Five quantum particles joined as a network of 5 bonds: bounds from springs

Five distinguishable particles of mass 1, except that number 3 has mass 4, move in the two-dimensional continuum at zero total momentum. They are bonded along 12, 24, 25, 34, 35, and H = Σpᵢ²/2mᵢ + Σ_bonds v(r), with ħ = 1. Bound the ground-state energy E for v = −1/r and v = r.

Bounds are rounded outwards (lower ones down, upper ones up), and the constants in their formulas in the safe direction. Percentages come from the printed numbers.

If the kinetic energy is at least Σap², with each p conjugate to its bond, then E is at least the sum of the lowest levels e(a) of ap² + v. The naive split divides each particle's 1/2m equally among its bonds. Any springs kr²/2 on the bonds give a split that wastes nothing: if their ground state has ⟨r²⟩ = D on a bond, then a = kD²/2 and p = Σₗ⟨rₗ·r⟩pₗ/⟨r²⟩ (optimized Hall–Post). In the tables D, a and e are rounded down in turn, and sums count each bond of a row. For k = 1 the normal modes' z = ω² solve (z − 2)(2z³ − 13z² + 21z − 8) = 0, and are 0.556, 1.69, 2, 4.25, so Σω = ΣD ≈ 5.52.
bonds | naive a | D | a
12 | 1/2 + 1/6 = 2/3 | 1.32472 | 0.87744
24, 25 | 1/6 + 1/4 = 5/12 | 1.16315 | 0.67645
34, 35 | 1/16 + 1/4 = 5/16 | 0.93582 | 0.43787

For v = −1/r, scaling gives e(a) = −1/a. The best springs obey k ∝ 1/D^(3/2), solved by iteration (0.04 s) and rounded.
bond | naive e | e at k = 1 | tuned k | D | a | e
12 | −1.5000 | −1.1397 | 0.22 | 2.7297 | 0.8196 | −1.2202
24 (×2) | −2.4000 | −1.4784 | 0.52 | 1.5376 | 0.6146 | −1.6271
34 (×2) | −3.2000 | −2.2838 | 1 | 0.9973 | 0.4973 | −2.0109
Summing over bonds gives E ≥ −12.7000 (naive), −8.6641 (k = 1) and −8.4962 (tuned k). Parabolas α + 1.03 kr²/2 that touch v lie above it, so envelope theory gives Σα + Σω ≤ −6.3805 + 4.1944 × √1.03, and E ≤ −2.1236. A Gaussian with variances sD has ⟨H⟩ ≤ 1.0486/s − 5.2899/√s, so E ≤ −6.6715 at s = 0.157. Write it as exp(−ρ²/4s). Any function of this hyperradius ρ sees at most −0.52430∇² − 13.506/ρ in 8 dimensions, the operator that reproduces those terms, so E ≤ −7.1003. A sum of 50 Gaussians reaches −7.9591 (6.1 s).
Thus −8.4962 ≤ E ≤ −7.9591. Relative to the best upper bound, the three splits fall short by 60%, 8.9% and 6.7%, and the envelope misses by 73%. Tuning the springs closes 24% of the gap left at k = 1.

For v = r, scaling gives e(a) ≥ 1.73721 a^(1/3). The best springs obey k ∝ 1/√D, solved by iteration (0.03 s) and rounded.
bond | naive e | e at k = 1 | tuned k | D | a | e
12 | 1.5175 | 1.66312 | 0.8 | 1.47583 | 0.87122 | 1.65918
24 (×2) | 1.2975 | 1.52498 | 0.88 | 1.22799 | 0.66350 | 1.51518
34 (×2) | 1.1788 | 1.31916 | 1 | 0.94889 | 0.45019 | 1.33142
Summing over bonds gives E ≥ 6.4701 (naive), 7.35140 (k = 1) and 7.35238 (tuned k). Parabolas α + 1.04 kr²/2 that touch v lie above it, so envelope theory gives Σα + Σω ≤ 2.6552 + 5.2398 × √1.04, and E ≤ 7.9988. A Gaussian with variances sD has ⟨H⟩ ≤ 1.3100/s + 6.7421 √s, so E ≤ 7.3800 at s = 0.533. Functions of its hyperradius see at most −0.65500∇² + 2.4592 ρ in 8 dimensions, so E ≤ 7.3705. A sum of 50 Gaussians reaches 7.3590 (2.2 s).
Thus 7.35238 ≤ E ≤ 7.3590. Relative to the best upper bound, the three splits fall short by 12%, 0.10% and 0.090%, and the envelope misses by 8.7%. Tuning the springs closes 13% of the gap left at k = 1.